The vertical singlet–triplet gap of psoralen, by partitioning

Psoralen, C₁₁H₆O₃, has the SMILES O=c1ccc2cc3ccoc3cc2o1, whose order numbers its heavy atoms. It is held planar, with these (y, z) in Å: O1 (1.30, 4.32), C2 (0.67, 3.29), C3 (−0.79, 3.17), C4 (−1.40, 1.96), C5 (−0.63, 0.74), C6 (−1.22, −0.54), C7 (−0.40, −1.66), C8 (−0.60, −3.10), C9 (0.64, −3.65), O10 (1.63, −2.69), C11 (1.00, −1.48), C12 (1.63, −0.25), C13 (0.78, 0.86), O14 (1.38, 2.09). Hydrogens lie on the outer bisectors, with C–H = 1.09 Å. Ĥ is the Coulomb Hamiltonian of 8 of its 16 valence π electrons (88 electrons in all are frozen) in 8 orbitals: π₅² π₆² π₇² π₈² of Hartree–Fock (RHF) in 6-31G, and the lowest 4 of the 6 virtual π combinations closest to the STO-3G space. Its rounded integrals define a finite-basis problem, not the continuum one. Energies are in mEh, with totals counted from E(RHF) = −644.341 Eh. The Fock levels are π₅ −439 (20% each on C4 and C7), π₆ −418 (22% on C12), π₇ −333 (21% on C6), π₈ −314, π₉ 118 (23% on C4), π₁₀ 168 (26% on C13), π₁₁ 223 (24% on C2) and π₁₂ 281 (28% on C8). Percentages are uncertified weights of orbitals on atoms and, below, of vectors in excitations i → a of the RHF determinant (only the largest are listed). The active orbitals are then relaxed to minimize the mean energy of the two states below (CASSCF), and keep their names.

Bound G = E(triplet) − E(singlet) between the lowest states of each spin in these orbitals (labels in Cs), from growing sets of perturbatively selected configurations. Bounds are rounded outwards. Widths are taken from the printed bounds; other table entries, intermediate steps and diagnostics use unrounded values.

As an exception, the bounds on G come from the printed bounds on the two energies. The Ritz bound U is rounded up.

Each set starts from the heaviest configuration in its spin's lowest state, as found by an untimed diagonalization. The kept configurations give a Ritz bound U, with residual r. Replacing Ĥ's block among the others by anything smaller gives a lower bound, as a small Schur complement. Two choices are a flat floor q, and a scaled diagonal U + κ(D − U), with D each configuration's mean energy. The best q and κ are found from that whole block, and proved by Cholesky factorizations. For small r, the scaled bound is usually about U − e₂/κ, where e₂ = Σr²/(D − U) is the second-order correction.

The singlet (1764 ¹A′ states) starts from RHF's occupations. Its largest second-order terms are 4.65 (π₈² → π₁₀²), 4.31 (π₇ π₈ → π₁₀ π₁₁) and 3.47 (π₇² → π₉²). With a residual norm of 215.39 and q = 138, the flat bound is 69.67 − √(68.33² + 215.39²) > −156.4.
kept | ms | U | ‖r‖ | q | flat bound | e₂ | κ | scaled bound | state that limits κ
1 | 1400 | 1.4 | 215 | 138 | −156.4 | 65.2 | 0.33 | −125.6 | 21% π₈ → π₉
7 | 1600 | −13.7 | 198 | 148 | −148.0 | 49.6 | 0.37 | −114.2 | 10% π₇ → π₁₀
28 | 1400 | −38.4 | 159 | 153 | −137.7 | 29.1 | 0.41 | −102.3 | 8.9% π₈ → π₉
107 | 1300 | −63.7 | 88.8 | 188 | −104.1 | 6.59 | 0.50 | −79.1 | 2.6% π₇² π₈ → π₉ π₁₁ π₁₂
313 | 1400 | −69.5 | 53.7 | 315 | −78.7 | 2.03 | 0.52 | −73.9 | 3.4% π₆² π₇ → π₉² π₁₂
794 | 2700 | −71.49 | 24.4 | 339 | −73.23 | 0.377 | 0.64 | −72.13 | 7.1% π₆² π₇ → π₉² π₁₂
With 313 kept, the scaled bound is 2.0 under the uncertified −71.917, and the flat one 6.8. Plain U − e₂ is no bound: with 1 kept it gives −63.8, above that −71.917.

The triplet (2352 ³A′ states) starts from π₇ → π₉. Left outside is a state that is 46% π₈ → π₁₀, too low for a useful κ. With a residual norm of 206.16 and q = 88, the flat bound is 132.07 − √(44.07² + 206.16²) ≈ −78.8.
kept | ms | U | ‖r‖ | q | flat bound | e₂ | κ | scaled bound | state that limits κ
1 | 2200 | 176.2 | 206 | 88 | −78.8 | – | – | – | 46% π₈ → π₁₀
7 | 1600 | 137.5 | 203 | 129 | −72.7 | – | – | – | 28% π₈ → π₁₂
33 | 3500 | 109.3 | 177 | 155 | −54.3 | 39.7 | 0.15 | −22.6 | 30% π₆ → π₁₀
131 | 3000 | 86.2 | 133 | 167 | −36.6 | 20.1 | 0.24 | 10.2 | 29% π₆ → π₁₀
406 | 3200 | 68.9 | 83.1 | 322 | 35.9 | 6.10 | 0.51 | 55.3 | 6.5% π₆ π₇ → π₁₂²
1058 | 5500 | 62.7 | 41.6 | 615 | 59.0 | 1.26 | 0.64 | 60.5 | 2.4% π₅ π₇ π₈² → π₉² π₁₀ π₁₂
With 406 kept, the scaled bound is 5.9 under the uncertified 61.194, and the flat one 25. Plain U − e₂ is no bound: with 33 kept it gives 69.6, above that 61.194. Ignoring the signs outside the kept 406, as Gershgorin's discs do, would cut κ from 0.51 to −1.45.

Row by row, with the better lower bound, G lies in [−80.2, 301.8], [−59.0, 251.7], [15.8, 211.6], [73.9, 165.3], [124.8, 142.8] and [131.99, 134.83]. The last is [3.591, 3.669] eV, with a width of 2.1% of the uncertified |G| = 133.1 mEh. In this space the singlet is lower, as row 3 is the first to show.